A copper complex with 12 nuclei, in a field

An electron spin 1/2 has H = 700 Sᶻ + Σ A S·I (model values, MHz) with 1 × ³⁵Cl (I = 3/2, A = 6), 2 × ³⁵Cl (I = 3/2, A = −5), 8 × ¹⁴N (I = 1, A = −10) and 1 × ⁶³Cu (I = 3/2, A = −40). Bound the lowest energy E at M = Sᶻ + Σ Iᶻ = −17/2, −1/2 and 21/2.

Bounds are rounded outwards (lower ones down, upper ones up), and the pieces' minima and the coefficients in Hψ/ψ are rounded down. Gains and percentages come from the printed bounds.

A star of bonds has no sign problem, so by Perron–Frobenius each group's total spin K is maximal in the lowest state, K = (3/2, 3, 8, 3/2). Give each a piece A S·K + βSᶻ − μm, with m = Sᶻ + Kᶻ. These sum to H − μM if Σβ = 700 + 3μ, and then E ≥ μM + the sum of their minima. Their lower Breit–Rabi levels are −A/4 − μm − ½√(A²(K+½)² + 2Aβm + β²), or AK/2 ± β/2 − μm in the stretched states m = ±(K+½). With μ = 0, β = (700, 0, 0, 0) gives E ≥ −354.539 − 7.500 − 40.000 − 30.000 = −432.039 at every M.

Barta's bound is E ≥ min Hψ/ψ for any ψ > 0, with the off-diagonal elements made negative. View a group as 2K qubits with n up, and take ψ = Π zⁿ. To the diagonal energy, flip-flops add −Σ|A|z(2K − n)/2 with the electron up, and −Σ|A|n/(2z) with it down.

M = −17/2. The basis state Sᶻ = −1/2, Kᶻ = (3/2, 0, −8, −3/2) gives E ≤ −(700 + 6×3/2 + 10×8 + 40×3/2)/2 = −424.5. With μ = 2.47 the minima are:
  A = 6, β = 231.41, at m = 1: −1.5 − 2.47 − ½√(12² + 2776.92 + 231.41²) ≥ −122.789
  A = −5, β = 384, at m = −1/2: 1.25 + 1.235 − ½√(17.5² + 1920 + 384²) ≥ −190.959
  A = −10, β = 81, at m = −17/2 (stretched): −40 − 40.5 + 20.995 ≥ −59.505
  A = −40, β = 11, at m = −2 (stretched): −30 − 5.5 + 4.94 ≥ −30.560
So E ≥ −122.789 − 190.959 − 59.505 − 30.560 − 20.995 = −424.808. With z = (33, 23.1, 1.92, 1.14), Hψ/ψ is at least:
  electron up, Σn = 5: −442.5 + 102n₁ + 55.25n₂ + 4.6n₃ + 2.8n₄, least at (0, 0, 2, 3): −424.9
  electron down, Σn = 6: −423 − 3.091n₁ + 2.391n₂ + 2.395n₃ + 2.456n₄, least at (3, 3, 0, 0): −425.1
So E ≥ −425.1 by Barta. Diagonalizing 112 states certifies [−424.65735, −424.65734], with ⟨Kᶻ⟩ ≈ (1.50, −0.01, −7.99, −1.50).

M = −1/2. The basis state Sᶻ = −1/2, Kᶻ = (3/2, 3, −3, −3/2) gives E ≤ −(700 + 6×3/2 − 5×3 + 10×3 + 40×3/2)/2 = −392. With μ = 4.6 the minima are:
  A = 6, β = 70, at m = 1: −1.5 − 4.6 − ½√(12² + 840 + 70²) ≥ −44.454
  A = −5, β = 102.8, at m = 5/2: 1.25 − 11.5 − ½√(17.5² − 2570 + 102.8²) ≥ −55.814
  A = −10, β = 518, at m = −9/2: 2.5 + 20.7 − ½√(85² + 46620 + 518²) ≥ −260.600
  A = −40, β = 23, at m = −2 (stretched): −30 − 11.5 + 9.2 ≥ −32.300
So E ≥ −44.454 − 55.814 − 260.600 − 32.300 − 2.3 = −395.468. With z = (13.95, 18.94, 9.972, 1.29), Hψ/ψ is at least:
  electron up, Σn = 13: −861.81 + 44.85n₁ + 44.85n₂ + 44.86n₃ + 5.8n₄, least at (3, 6, 1, 3): −395.9
  electron down, Σn = 14: −423 − 3.216n₁ + 2.368n₂ + 4.498n₃ + 4.496n₄, least at (3, 6, 2, 3): −395.956
So E ≥ −395.956 by Barta. Diagonalizing 224 states certifies [−394.2595, −394.2594], with ⟨Kᶻ⟩ ≈ (1.50, 2.98, −2.99, −1.48).

M = 21/2. The basis state Sᶻ = −1/2, Kᶻ = (3/2, 3, 8, −3/2) gives E ≤ −(700 + 6×3/2 − 5×3 − 10×8 + 40×3/2)/2 = −337. With μ = 6 the minima are:
  A = 6, β = 93, at m = 1: −1.5 − 6 − ½√(12² + 1116 + 93²) ≥ −57.272
  A = −5, β = 130, at m = 5/2: 1.25 − 15 − ½√(17.5² − 3250 + 130²) ≥ −72.819
  A = −10, β = 463, at m = 15/2: 2.5 − 45 − ½√(85² − 69450 + 463²) ≥ −237.529
  A = −40, β = 32, at m = −2 (stretched): −30 − 16 + 12 ≥ −34.000
So E ≥ −57.272 − 72.819 − 237.529 − 34.000 + 63 = −338.62. With z = (50.4, 62.7, 31.8, 1.32), Hψ/ψ is at least:
  electron up, Σn = 24: −3594.3 + 154.2n₁ + 154.25n₂ + 154n₃ + 6.4n₄, least at (3, 2, 16, 3): −340
  electron down, Σn = 25: −423 − 3.06n₁ + 2.46n₂ + 4.842n₃ + 4.848n₄, least at (3, 6, 16, 0): −339.948
So E ≥ −340 by Barta. Diagonalizing 53 states certifies [−337.77662, −337.77661], with ⟨Kᶻ⟩ ≈ (1.50, 3.00, 7.99, −1.49).

Each bound's distance from the upper end of E's enclosure, relative to that end's gain below the basis state. The last two bounds optimize a log ψ that is quadratic in the n's:
M | gain | pieces | Barta | quadratic, lower | quadratic, upper
−17/2 | 0.15734 | 95.8% | 281% | −424.673 (10%) | −424.65635 (0.63%)
−1/2 | 2.2594 | 53% | 75% | −394.46 (8.9%) | −394.2579 (0.066%)
21/2 | 0.77661 | 109% | 286% | −337.77722 (0.079%) | −337.77660 (<0.01%)